A ground-state mean from energy bounds: an Ising model with Dzyaloshinskii–Moriya terms on an infinite chain with third-neighbour bonds

Each site has a spin ½ with Pauli matrices X, Y, Z, and a string is a product of these. H is the sum of h over all shifts of the site numbers. Its ground-state energy is e₀ for each copy of h. Enclose ⟨O⟩ in any ground state that those shifts leave unchanged, for
  (a) h = −4Z₁Z₂ − 4Z₁Z₄ + X₁Z₂ − Z₁X₂ + X₁Z₄ − Z₁X₄
    O = Z₁X₂ + Z₁X₄
  (b) h = 4Z₁Z₂ + 4Z₁Z₄ + X₁Z₂ − Z₁X₂ + X₁Z₄ − Z₁X₄
    O = −X₁Z₂

Bounds are rounded outwards (lower ones down, upper ones up). Percentages come from the rounded numbers as printed.

(a) For an upper bound, take the uniform mixture with Z₁Z₂ = Z₂Z₃ = 1, repeated every two sites. Only products of the fixed strings have nonzero means, so ⟨Z₁Z₄⟩ = ⟨Z₂Z₅⟩ = 1, ⟨X₁Z₂⟩ = ⟨Z₁X₂⟩ = ⟨X₁Z₄⟩ = ⟨Z₁X₄⟩ = ⟨X₂Z₃⟩ = ⟨Z₂X₃⟩ = ⟨X₂Z₅⟩ = ⟨Z₂X₅⟩ = 0. The terms of h and of its shift by 1 give e₀ ≤ [−4 − 4 − 4 − 4]/2 = −8.

From here on, consider only states that H's shifts leave unchanged, so that a string and its shifts have the same mean. If K = h + λO has ⟨K⟩ ≥ L in every such state, then in a ground state λ⟨O⟩ is at least L minus the trial energy.

For λ = 1, K = −4Z₁Z₂ − 4Z₁Z₄ + X₁Z₂ + X₁Z₄. On any set of mutually anticommuting strings P, Σ⟨P⟩² ≤ 1, because the operator Σ⟨P⟩P has the mean Σ⟨P⟩² and squares to that same number. These inequalities can be added with weights. The weighted sets
  1 × {Z₁Z₂, X₁Z₂, X₂Z₃}
  1 × {Z₁Z₄, X₁Z₄, X₄Z₇}
add up to ⟨Z₁Z₂⟩² + ⟨Z₁Z₄⟩² + 2⟨X₁Z₂⟩² + 2⟨X₁Z₄⟩² ≤ 2. By Cauchy–Schwarz, with each squared coupling divided by its coefficient in that sum,
  ⟨K⟩² ≤ 2·(16 + 16 + 1/2 + 1/2) = 66,
so ⟨O⟩ ≥ (−√66 + 8) ≥ −0.125.

For λ = −3, K = −4Z₁Z₂ − 4Z₁Z₄ + X₁Z₂ − 4Z₁X₂ + X₁Z₄ − 4Z₁X₄. The weighted sets
  3 × {Z₁X₂, Z₂Z₃, Z₂X₃}
  2 × {Z₁Z₂, Z₁X₂, X₁Z₄}
  2 × {Z₁Z₄, X₁Z₂, Z₁X₄}
  3 × {Z₁X₄, Z₄Z₇, Z₄X₇}
add up to 5⟨Z₁Z₂⟩² + 5⟨Z₁Z₄⟩² + 2⟨X₁Z₂⟩² + 8⟨Z₁X₂⟩² + 2⟨X₁Z₄⟩² + 8⟨Z₁X₄⟩² ≤ 10. By Cauchy–Schwarz,
  ⟨K⟩² ≤ 10·(16/5 + 16/5 + 1/2 + 16/8 + 1/2 + 16/8) = 114,
so ⟨O⟩ ≤ (√114 − 8)/3 ≤ 0.893.

Hence −0.125 ≤ ⟨O⟩ ≤ 0.893, which is 25% of [−2, 2]. Numerically (uncertified, on a ring of 12 sites) ⟨O⟩ ≈ 0.000.

(b) For an upper bound, take the state (unnormalized, with Z = 1 on ↑), repeated every two sites:
  |↓↑⟩ on sites 2 and 5, with ⟨X₂⟩ = ⟨X₅⟩ = ⟨X₂Z₅⟩ = ⟨Z₂X₅⟩ = 0, ⟨Z₂⟩ = ⟨Z₂Z₅⟩ = −1, ⟨Z₅⟩ = 1
A term's mean is the product of its parts' means in the blocks. The terms of h and of its shift by 1 give e₀ ≤ [4·(−1) + 4·(−1) + 4·(−1) + 4·(−1)]/2 = −8.

For λ = 2, K = 4Z₁Z₂ + 4Z₁Z₄ − X₁Z₂ − Z₁X₂ + X₁Z₄ − Z₁X₄. The weighted sets
  1 × {Z₁Z₂, Z₁X₂, X₁Z₄}
  1 × {Z₁Z₄, X₁Z₂, Z₁X₄}
add up to ⟨Z₁Z₂⟩² + ⟨Z₁Z₄⟩² + ⟨X₁Z₂⟩² + ⟨Z₁X₂⟩² + ⟨X₁Z₄⟩² + ⟨Z₁X₄⟩² ≤ 2. By Cauchy–Schwarz,
  ⟨K⟩² ≤ 2·(16 + 16 + 1 + 1 + 1 + 1) = 72,
so ⟨O⟩ ≥ (−√72 + 8)/2 ≥ −0.243.

For λ = −4, K = 4Z₁Z₂ + 4Z₁Z₄ + 5X₁Z₂ − Z₁X₂ + X₁Z₄ − Z₁X₄. The weighted sets
  2 × {Z₁Z₂, X₁Z₂, X₂Z₃}
  1 × {Z₁Z₄, X₁Z₂, Z₁X₄}
  1 × {Z₁Z₄, X₁Z₄, Z₃X₄}
add up to 2⟨Z₁Z₂⟩² + 2⟨Z₁Z₄⟩² + 5⟨X₁Z₂⟩² + ⟨Z₁X₂⟩² + ⟨X₁Z₄⟩² + ⟨Z₁X₄⟩² ≤ 4. By Cauchy–Schwarz,
  ⟨K⟩² ≤ 4·(16/2 + 16/2 + 25/5 + 1 + 1 + 1) = 96,
so ⟨O⟩ ≤ (√96 − 8)/4 ≤ 0.450.

Hence −0.243 ≤ ⟨O⟩ ≤ 0.450, which is 35% of [−1, 1]. Numerically ⟨O⟩ ≈ 0.000.